Weighted cluster bounds for the spinless t–V model on the Laves graph at n = 1/4

Spinless fermions move on an infinite three-dimensional lattice with sites A, B, C and D in each cell. Each cell's bonds, with the far end's cell offset in brackets, are A–B, A–C, A–D, B–C(1,0,0), C–D(0,1,0), D–B(0,0,1). Each site has three bonds.

  H = Σ_bonds [−t T_ij + V n_i n_j],

with T_ij = c†_i c_j + h.c. and n_i = c†_i c_i. Here t = 1 and V = 2. There are n = 1/4 fermions per site, or 1 per cell, and e is the ground-state energy per site. How well do clusters of 2 to 14 sites bound e from below?

Bounds are rounded outwards (lower ones down, upper ones up), and a tiny safety margin can shift even round values. Unless stated otherwise, gaps and percentages come from the printed numbers.

Single bonds. First write H as a sum of two-site operators h.
  6 per cell: h = −T_12 + 2 n_1 n_2. With N = 0 to 2 fermions the lowest levels are 0, −1 and 2.
A bond holds N = 1/2 on average, and the cheapest mixture has N = 0 and 1, with weights 1/2 and 1/2, so e ≥ 3/2 × [1/2 × (0) + 1/2 × (−1)] = −0.7500.

Upper bounds come from trial states. Uncorrelated sites, filled at random, have energy 0.1875. A Hartree–Fock state with about equal densities on all sites gives e ≤ −0.4852. Separate rods holding 5/6 of the bonds, in matrix-product states of bond dimension 50, give e ≤ −0.4414. A gap is the distance from a lower bound to −0.4852, relative to the energy 0.1875 + 0.4852 = 0.6727 gained over the uncorrelated sites.

Anderson's clusters. Averaging a ground state over the lattice's symmetries keeps its energy and gives equivalent terms equal means. All sites are equivalent. So if a cluster operator h has the same total coefficient, for each type of term, as one cell of H − μ Σ n_i, then 4e − μ = ⟨h⟩, which is at least the lowest level λ of h over all sectors of particle number. Each bound has its own best μ, and a cluster's means refer to a mixture of the lowest states of h with the right density. The table gives the lower bound on e when each total is shared equally, and when the shares are optimized. Sites are named by position, so B100 is site B of cell (1,0,0).
row | sites | shape | bonds | largest sector | equal weights | optimized | gap | seconds
(a) | A000 B000 C000 | path | 2 | 3 | −0.7955 | −0.7501 | 39% | <0.1
(b) | A000 B000 C000 D000 | star | 3 | 6 | −0.8661 | −0.7501 | 39% | <0.1
(c) | A000 B000 C000 D000 B001 | tree | 4 | 10 | −0.7292 | −0.6677 | 27% | <0.1
(d) | B000 A100 B100 C100 D100 D110 | tree | 5 | 20 | −0.6921 | −0.6241 | 21% | <0.1
(e) | A000 B000 C000 D000 B001 D010 C100 | tree | 6 | 35 | −0.6448 | −0.6198 | 20% | <0.1
(f) | A000 B000 A100 C100 A110 D110 B111 | tree | 6 | 35 | −0.6907 | −0.6141 | 19% | <0.1
(g) | A000 B000 A100 C100 A110 D110 A111 B111 | tree | 7 | 70 | −0.6948 | −0.6134 | 19% | 0.1
(h) | B010 C100 A110 B110 C110 D110 B111 D120 | tree | 7 | 70 | −0.7143 | −0.6000 | 17% | 0.1
(i) | A000 B000 C000 A010 B010 D010 A110 C110 D110 | path | 8 | 126 | −0.6943 | −0.6678 | 27% | 0.1
(j) | A000 B000 A100 B100 C100 D100 A110 D110 B111 | tree | 8 | 126 | −0.6763 | −0.5905 | 16% | 0.1
(k) | A000 B000 C000 A010 B010 D010 C100 A110 C110 D110 | 10-ring | 10 | 252 | −0.6395 | −0.6395 | 23% | <0.1
(l) | B011 C101 D110 A111 B111 C111 D111 B112 D121 C211 | tree | 9 | 252 | −0.6815 | −0.5814 | 14% | 0.2
(m) | A000 B000 C000 D000 B001 D010 B011 C101 A111 B111 C111 D111 | 10-ring, two dangling sites | 12 | 924 | −0.6672 | −0.6258 | 21% | 0.7
(n) | B001 B011 A101 C101 D110 A111 B111 C111 D111 B112 D121 C211 | tree | 11 | 924 | −0.7005 | −0.5762 | 14% | 1
(o) | A000 B000 C000 D000 B001 D010 B011 C100 C101 D110 A111 B111 C111 D111 | three 10-rings | 15 | 3432 | −0.6194 | −0.6113 | 19% | 2
(p) | B001 B011 A101 C101 D110 A111 B111 C111 D111 A112 B112 D121 C211 C212 | tree | 13 | 3432 | −0.6809 | −0.5699 | 13% | 2
With equal weights (b), (g), (h), (i), (j), (l), (m), (n) and (p) each lose to some smaller cluster. Optimized, (f) with 7 sites beats every equal-weight row. At equal size, optimized (l) beats (k), (n) beats (m) and (p) beats (o) despite having fewer bonds.

Number the sites as listed, from 1. Row (c) has bonds 12 13 14 45. Its optimized weights, at μ = −1.09, round to
  h = −2.01(T_12 + T_13)/2 − 2.52 T_14 − 1.47 T_45 + 6.93(n_1 n_2 + n_1 n_3)/2 + 2.85 n_1 n_4 + 2.22 n_4 n_5 + 2.41 n_1 − 0.74(n_2 + n_3)/2 + 2.19 n_4 + 0.5 n_5.
With 0, 1, 2, … fermions the lowest levels are about 0.00, −1.581, −1.578, −1.577, 2.91, 16.36. The proved minimum gives e ≥ [−1.5813 − 1.09]/4 ≥ −0.6679. A separate certificate, not shown, has less rounded coefficients, and its own minimum over all particle numbers gives −0.6677.

Row (d) has bonds 14 23 24 25 46. Its optimized weights, at μ = −1.1, round to
  h = −3.15(T_14 + T_23 + T_25 + T_46)/4 − 2.85 T_24 + 11.06(n_1 n_4 + n_2 n_3 + n_2 n_5 + n_4 n_6)/4 + 0.94 n_2 n_4 − 0.43(n_1 + n_3 + n_5 + n_6)/4 + 4.83(n_2 + n_4)/2.
The levels are about 0.00, −1.397, −1.396, −1.16, −0.96, 4.53, 16.40. The proved minimum gives e ≥ [−1.3970 − 1.1]/4 ≥ −0.6243. A separate certificate with less rounded coefficients gives −0.6241.

Row (j) has bonds 12 25 34 35 36 58 78 89. In its certificate, at μ = −1.3, h is the sum over rows of the coefficient times the average of the operators.
operators | equal share | mean at equal shares (uncertified) | optimized coefficient, rounded
T_ij, total −6:
  T_12 | 1/8 | 0.30 | −0.44
  T_25 | 1/8 | 0.29 | −1
  T_34, T_36, T_78, T_89 | 1/2 | 0.60 | −1.28
  T_35, T_58 | 1/4 | 0.38 | −3.28
n_i n_j, total 12:
  n_1 n_2 | 1/8 | 0.0006 | 0.72
  n_2 n_5 | 1/8 | 0.01 | 1.72
  n_3 n_4, n_3 n_6, n_7 n_8, n_8 n_9 | 1/2 | 0.001 | 6.95
  n_3 n_5, n_5 n_8 | 1/4 | 0.03 | 2.61
n_i, total 5.2:
  n_1 | 1/9 | 0.13 | 0.19
  n_2 | 1/9 | 0.20 | 0.48
  n_3, n_8 | 2/9 | 0.45 | 2.07
  n_4, n_6, n_7, n_9 | 4/9 | 0.21 | −0.03
  n_5 | 1/9 | 0.19 | 2.49
The levels are about 0.00, −1.061, −1.061, −1.063, −0.86, −0.62, 0.21, 3.23, 8.39, 17.20. The proved minimum gives e ≥ [−1.0630 − 1.3]/4 ≥ −0.5908. A separate certificate with less rounded coefficients gives −0.5905. Equal weights let ⟨n_3⟩ exceed ⟨n_1⟩ by 0.32, and the optimum brings both to about 0.25.

Reweighting (j) gains 0.0858, or 45% of its gap at equal weights. By the unrounded bounds of separate runs, reweighting only n_i gives 52% of that gain, only n_i n_j gives 35% and only T_ij gives 32%. Reweighting all but n_i gives 65%, all but n_i n_j gives 99% and all but T_ij gives 73%.

The gap 0.1053 of (j) splits among the terms of H by the difference of their uncertified means:
term | coefficient per site | mean in the bound | in the best trial state | part of the gap
T_ij | −1.5 | 0.4137 | 0.3773 | 0.0546
n_i n_j | 3 | 0.0100 | 0.0269 | 0.0507

Result: −0.5699 ≤ e ≤ −0.4852, a gap of 13%. The lower bound comes from row (p), by a separate certificate that is not shown.